Diamagnetism and the Landau bound combined

A particle in the plane has H = Π² + V, where Π = p − A and ħ = 2m = 1. The field curl A is B = 9r/2 + 6, and V = 3r. Enclose its lowest energy E₀ over all angular momenta.

Bounds are rounded outwards (lower ones down, upper ones up). Gaps and percentages come from the rounded numbers as printed.

As [Π₁, Π₂] = iB, Π² − B is a square. By the diamagnetic inequality also Π² ≥ div W − W² for any radial field W, with div W = W′ + W/r. Mixing them in shares θ and 1 − θ gives H ≥ U = V + θB + (1 − θ)(div W − W²).

θ = 1 has U = 15r/2 + 6, and so E₀ ≥ 6.

θ = 0 with W = 1 has
  U = 3r + (1/r − 1) = 3r − 1 + 1/r
  r(U − 17/7) = 3r² − 24r/7 + 1 = 3(r − 4/7)² + 1/49 ≥ 0
so E₀ ≥ 17/7 > 2.42.

θ = 9/10 with W = 3 has
  U = 3r + (9/10)(9r/2 + 6) + (1/10)(3/r − 9) = 141r/20 + 9/2 + 3/(10r)
  r(U − 37/5) = 141r²/20 − 29r/10 + 3/10 = (841/120)(r − 6/29)² + r²/24 ≥ 0
so E₀ ≥ 37/5 = 7.4.

Upper bound. Take A azimuthal, of size 3r²/2 + 3r. Radial states see the potential 9r⁴/4 + 9r³ + 9r² + 3r. The state ψ = e^(−a²r²/2) has ⟨rⁿ⁺²⟩/⟨rⁿ⟩ = (n + 2)/(2a²) and ⟨r⟩ = √π/(2a), and kinetic energy a². So ⟨H⟩ = a² + 9/(2a⁴) + 27√π/(4a³) + 9/a² + 3√π/(2a), which has a minimum near a = 2.17, and a = 9/4 gives E₀ ≤ 81/16 + 128/729 + 16√π/27 + 16/9 + 2√π/3 < 9.25.

So 7.40 ≤ E₀ ≤ 9.25, a gap of 23% of ⟨Π²⟩ (7.98). Numerically (uncertified) E₀ ≈ 9.213. On the same scale the lower bounds 6.00, 2.42 and 7.40 miss it by 40%, 85% and 23%, and the upper by 0.46%.